The quadrupole moment Θ_xx of p-quinone methide from density matrices under an energy cap

p-Quinone methide, C₇H₆O, is the planar ring C(O)–CH–CH–C(CH₂)–CH–CH, numbered 1 to 6 in that order, with O7 on C1 and C8 on C4. The ring atoms lie on a circle in the yz plane, with z pointing from its centre to C1 and numbers increasing from +z towards +y, and outside bonds are radial (120° angles within substituents). Its bonds, and their symmetric copies, are C1–C2 = 1.48, C2–C3 = 1.36, C3–C4 = 1.46, C1–O7 = 1.23, C4–C8 = 1.36 and C–H = 1.09 Å. Ĥ is the Coulomb Hamiltonian of 8 π electrons (48 more are frozen) in 8 orbitals: π₁² π₂² π₃² π₄² of Hartree–Fock (RHF) in cc-pVDZ, and the 4 virtual π combinations closest to the STO-3G space. Its rounded integrals define a finite-basis problem, not the continuum one. Energies are in mEh, with totals counted from E(RHF) = −343.420 Eh. The Fock levels are π₁ −551 (29% on C1), π₂ −477 (29% on C4), π₃ −381, π₄ −328 (31% on C8), π₅ 109 (29% on C8), π₆ 250, π₇ 301 (30% on C1) and π₈ 452. Percentages are uncertified weights of orbitals on atoms and, below, of vectors in excitations i → a of the RHF determinant (only the largest are listed).

ψ is the lowest of 924 ¹A₁ states (in C₂v), and A is the quadrupole moment Θ_xx, ½Σq(3x² − r²) over all charges q, about the centre of nuclear charge (in ea₀²). Operators are projected on these states. Enclose ⟨A⟩ in ψ by semidefinite programs over the 616 elements of the one- and two-electron density matrices, given the electron number N, the spin S and an upper bound U on the energy. Bounds are rounded outwards. Widths are taken from the printed bounds; other table entries, intermediate steps and diagnostics use unrounded values.

The one-electron matrix of A has the rounded eigenvalues 1.38, 2.07, 2.41, 3.01, 3.08, 3.35, 12.13, 12.31, and the nuclei and frozen electrons add −41.47. Filling the unrounded ones from either end with 4 pairs gives A₋ = −23.8 ≤ A ≤ A₊ = 20.3. Shell by shell, RHF gives −41.465 (nuclei and frozen electrons) + 2×4.822 (π₁) + 2×5.929 (π₂) + 2×2.081 (π₃) + 2×6.449 (π₄) ≈ −2.90. Every state has ⟨O†O⟩ ≥ 0 for O ~ aa (D), a†a† (Q) and a†a (G), and ⟨O†O + OO†⟩ ≥ 0 for aaa (T1). For O ~ a†a that keep its spin and spatial symmetry, the eigenstate ψ also obeys 16 Brillouin equations ⟨[Ĥ, O]⟩ = 0 (B) and, being the lowest, stability, ⟨[O†, [Ĥ, O]]⟩ ≥ 0 (St). So ⟨A⟩ lies between the extremes of A over all density matrices that pass these tests and have ⟨Ĥ⟩ ≤ U; no gap is needed. With U = −103.28, from full CI, verified dual solutions give these intervals, whose widths are in units of 0.204, the distance from RHF's −2.903 to the uncertified true −3.107:
conditions | largest block | seconds | energy ≥ | ⟨A⟩ | width
D and occupations ≤ 2 | 24 | 0.59 | −2173 | [−23.8, 20.2] | 220
DQ | 24 | 0.68 | −968 | [−12.4, 8.2] | 100
DQG | 40 | 2.0 | −115 | [−5.5, −0.9] | 23
DQG + B | 40 | 2.0 | −115 | [−4.0, −2.4] | 7.8
DQG + T1 | 94 | 8.5 | −106.6 | [−4.4, −1.9] | 12
DQG + T1 + B | 94 | 7.8 | −106.6 | [−3.52, −2.73] | 3.9

B removes 65% of the DQG width. It cannot raise the energy bound, since the relaxed set is closed under orbital rotations. T1 takes the distance from that bound to U from 11.72 to 3.32, for which a square-root law predicts a width of 4.6×√(3.32/11.72) ≈ 2.4; it is 2.5. Keeping occupations between 0 and 2, DQG + B gives [−4.2, −2.0] without D, [−4.1, −2.1] without Q and [−9.8, 6.1] without G.

On states of this N and S, with the squares O†O sorted by O's spin, the DQG certificates read, with rounded multipliers, A + 5.5 ⪰ 0.0957(U − Ĥ) + squares, whose mean in ψ includes 38% from singlet G, 23% from singlet D and 18% from singlet Q; and −0.9 − A ⪰ 0.0984(U − Ĥ) + squares, whose mean in ψ includes 41% from singlet G, 20% from singlet Q and 19% from singlet D. DQG's extreme one-electron density matrices (uncertified) differ most in:
element | of A | at the minimum | in ψ | at the maximum
π₂–π₅ | 3.87 | −0.170 | −0.026 | 0.063
π₄–π₇ | 3.39 | −0.070 | −0.020 | 0.099
π₄–π₅ | 1.5 | −0.020 | 0.062 | 0.086
π₁–π₇ | 2.45 | −0.074 | −0.012 | 0.030
The minimum has |⟨[Ĥ, O]⟩| = 140 for the rotation of π₂ into π₅, and a violated doublet T1 condition, led by a(π₃) a(π₃) a(π₆). The maximum has |⟨[Ĥ, O]⟩| = 140 for the rotation of π₂ into π₅, and a violated doublet T1 condition, led by a(π₃) a(π₃) a(π₆).

Looser caps give these intervals, beside the extremes over genuine states under the same cap:
cap U | all ¹A₁ states (uncertified) | DQG | DQG + B | DQG + B + St
none | – | [−23.8, 20.3] | [−20.5, 18.5] | [−15.0, 11.5]
0 (RHF) | [−9.8, 3.8] | [−10.2, 4.1] | [−5.7, −0.5] | [−5.7, −0.5]
−94.0 (CISD) | [−5.1, −1.1] | [−6.3, −0.1] | [−4.2, −2.1] | [−4.2, −2.1]
−103.28 (full CI) | [−3.17, −3.05] | [−5.5, −0.9] | [−4.0, −2.4] | [−4.0, −2.4]

Under the RHF and CISD caps, DQG + B gives a narrower interval than perfect knowledge of which density matrices belong to states would. With no cap, B and St leave 60% of DQG's interval, and B alone 88%. Every interval contains the RHF value, −2.903, so the direction of the correlation shift is not decided. ⟨A⟩ is negative, as DQG is the first to prove.